Contact forces on a line: energy bounds for AAAABC with masses 1 : 1 : 1

Particles on a continuous line, at zero total momentum, have H = Σpᵢ²/2mᵢ − Σgᵢⱼ δ(xᵢ − xⱼ), with ħ = 1, masses m_A = 1, m_B = 1 and m_C = 1, and couplings g_AA = −1, g_AB = 4, g_AC = 1 and g_BC = 2. Like particles are bosons. Bound the bottom E of the spectrum of AAAABC, and test its stability.

Bounds given as decimals are rounded outwards (lower ones down, upper ones up), and decimal values of ε down. Percentages come from the printed numbers.

Pairs. If the kinetic energy is shared out as Σaᵢⱼpᵢⱼ², with pᵢⱼ conjugate to xᵢ − xⱼ, each attractive pair contributes at least −g²/4a. With μ the reduced mass, the naive a = 1/(10μ) drops the pairs' overall motion, and Hall and Post's a = (mᵢ + mⱼ)/(2μΣm) does not. Their optimized version also mixes spectators' momenta into each pᵢⱼ (particles are numbered alphabetically). Percentages are gaps to the best upper bound, relative to its size.
The attractive pairs AB, AC and BC get a = (1/5, 1/5, 1/5) and E ≥ 4 × (−20) + 4 × (−5/4) − 5 = −90 (447%), or a = (1/3, 1/3, 1/3) and E ≥ 4 × (−12) + 4 × (−3/4) − 3 = −54 (228%). With p₁₅ = (p₁ − p₅)/2 − (67/264)(p₂ + p₃ + p₄) − (49/264)p₆, p₁₆ = (p₁ − p₆)/2 − (1/396)(p₂ + p₃ + p₄) + (17/396)p₅ and p₅₆ = (p₅ − p₆)/2 + (33/149)(p₁ + p₂ + p₃ + p₄), the shares can be a = (0.77619, 0.23348, 0.41781), rounded down, and E ≥ −27.29 (66%).

Orderings. Cut space into the orderings of the particles, and split each contact's g into shares y and y′ for the two orderings that meet there. In one ordering, give the particles numbers u that step up by y from left to right. Completing the squares |∂ᵢΨ + 2mᵢuᵢΨ|², with Σmu shifted to 0, absorbs those shares and leaves the energy ε = −2[Σmu² − (Σmu)²/Σm], so E ≥ min ε. One choice is y = g/2. Another is Barta's, 2mᵢuᵢ = −∂ᵢ ln ψ for ψ = exp(−Σκᵢⱼ|xᵢ − xⱼ|) with κ = μg, and then ε is ψ's local energy. Mirror images are counted together.
Here κ = −1/2 (AA), 2 (AB), 1/2 (AC) and 1 (BC).
ordering | ε for y = g/2 | 2mu from ψ | its ε
AAAABC | −35/3 | −1, −2, −3, −4, 7, 3 | −44
AAAACB | −11/3 | −1, −2, −3, −4, 1, 9 | −56
AAABAC | −35 | −1, −2, −3, 3, 0, 3 | −16
AAABCA | −59/3 | −1, −2, −3, 3, 2, 1 | −14
AAACAB | −11 | −1, −2, −3, 0, −3, 9 | −52
AAACBA | −47/3 | −1, −2, −3, 0, 5, 1 | −20
AABAAC | −95/3 | −1, −2, −1, 1, 0, 3 | −8
AABACA | −137/3 | −1, −2, −1, 1, 2, 1 | −6
AABCAA | −21 | −1, −2, −1, 1, 2, 1 | −6
AACAAB | −23/3 | −1, −2, −1, −2, −3, 9 | −50
AACABA | −113/3 | −1, −2, −1, −2, 5, 1 | −18
ABAAAC | −65/3 | −1, −5, 2, 1, 0, 3 | −20
ABAACA | −29 | −1, −5, 2, 1, 2, 1 | −18
ACAAAB | −17/3 | −1, −2, −1, −2, −3, 9 | −50
BAAAAC | −5 | −9, 3, 2, 1, 0, 3 | −52
Halving is limited by AABACA, where u = (0, −1/2, 3/2, 7/2, 4, 9/2) and E ≥ −2[51 − 13²/6] = −137/3 (177%). Barta's choice is limited by AAAACB, and gives E ≥ −56 (240%).

Best shares. Maximizing min ε, with y + y′ ≥ g at each contact, is a convex problem, whose solution is rounded here. The last column compares its multipliers with the orderings' probabilities in the best one-term trial state, each rounded so that they add up to 1.
ordering | y | ε | probability
AAAABC | −0.5, −0.5, −0.5, 3.41, −0.41 | −18.75 | 0.066 / 0.036
AAAACB | −0.39, −0.5, −0.5, 1.52, 2.41 | −18.69 | 0.037 / 0.016
AAABAC | −0.5, −0.5, 2.22, 0.59, 0.63 | −18.69 | 0.074 / 0.072
AAABCA | −0.5, −0.5, 2.6, 0.27, 0.37 | −18.75 | 0.085 / 0.107
AAACAB | −0.5, −0.5, 0.89, −0.52, 3.42 | −18.79 | 0.050 / 0.022
AAACBA | −0.5, −0.5, 1.15, 1.73, 0.58 | −18.74 | 0.069 / 0.072
AABAAC | −0.5, 1.17, 1.78, −0.5, 0.88 | −18.78 | 0.073 / 0.090
AABACA | −0.5, 1.38, 1.4, 0.24, 0.12 | −18.71 | 0.087 / 0.133
AABCAA | −0.5, 1.63, 1, 0.76, −0.5 | −18.71 | 0.086 / 0.127
AACAAB | −0.5, 0.4, 0.11, −0.5, 3.58 | −18.75 | 0.055 / 0.028
AACABA | −0.5, 0.54, −0.15, 2.37, 0.42 | −18.75 | 0.078 / 0.090
ABAAAC | 0.19, 2.83, −0.5, −0.5, 0.98 | −18.66 | 0.064 / 0.064
ABAACA | 0.28, 2.62, −0.5, 0.46, 0.02 | −18.74 | 0.078 / 0.094
ACAAAB | −0.01, 0.6, −0.5, −0.5, 3.72 | −18.72 | 0.054 / 0.029
BAAAAC | 3.81, −0.5, −0.5, −0.5, 1.01 | −18.75 | 0.044 / 0.020
So E ≥ −18.79, and with six decimals in y, E ≥ −18.73 (14%, 0.1 s).

Upper bounds. The state exp(−Σ c × gap between neighbours) is continuous if each rate c depends only on the two groups that the gap separates, and an ordering then has weight Π1/c, as does its mirror image.
Barta's ψ has c = 1 (A|AAABC), 9 (B|AAAAC), 3 (C|AAAAB), 3 (AA|AABC), 6 (AB|AAAC), 3 (AC|AAAB), 10 (BC|AAAA), 6 (AAA|ABC) and 4 (AAB|AAC), and the weighted mean of its ε gives E ≤ −767/56. Rates (2.1, 6.8, 3.1, 4.4, 6.2, 4.2, 8.4, 6.6, 5.3) give −16.11, and a sum of six such terms gives −16.46 (12 s).

Result. The same method bounds the fragments, whose energies are the break-up thresholds. For the whole cluster, −18.73 ≤ E ≤ −16.46. The thresholds obey E(AAABC) ≥ −15.17, E(AAAAB) ≥ −13.67, E(AAAB) + E(AC) ≥ −11.17 and E(AABC) + E(AA) ≥ −10.99, and the rest are no lower than the last, so AAAABC is stable by at least 1.2.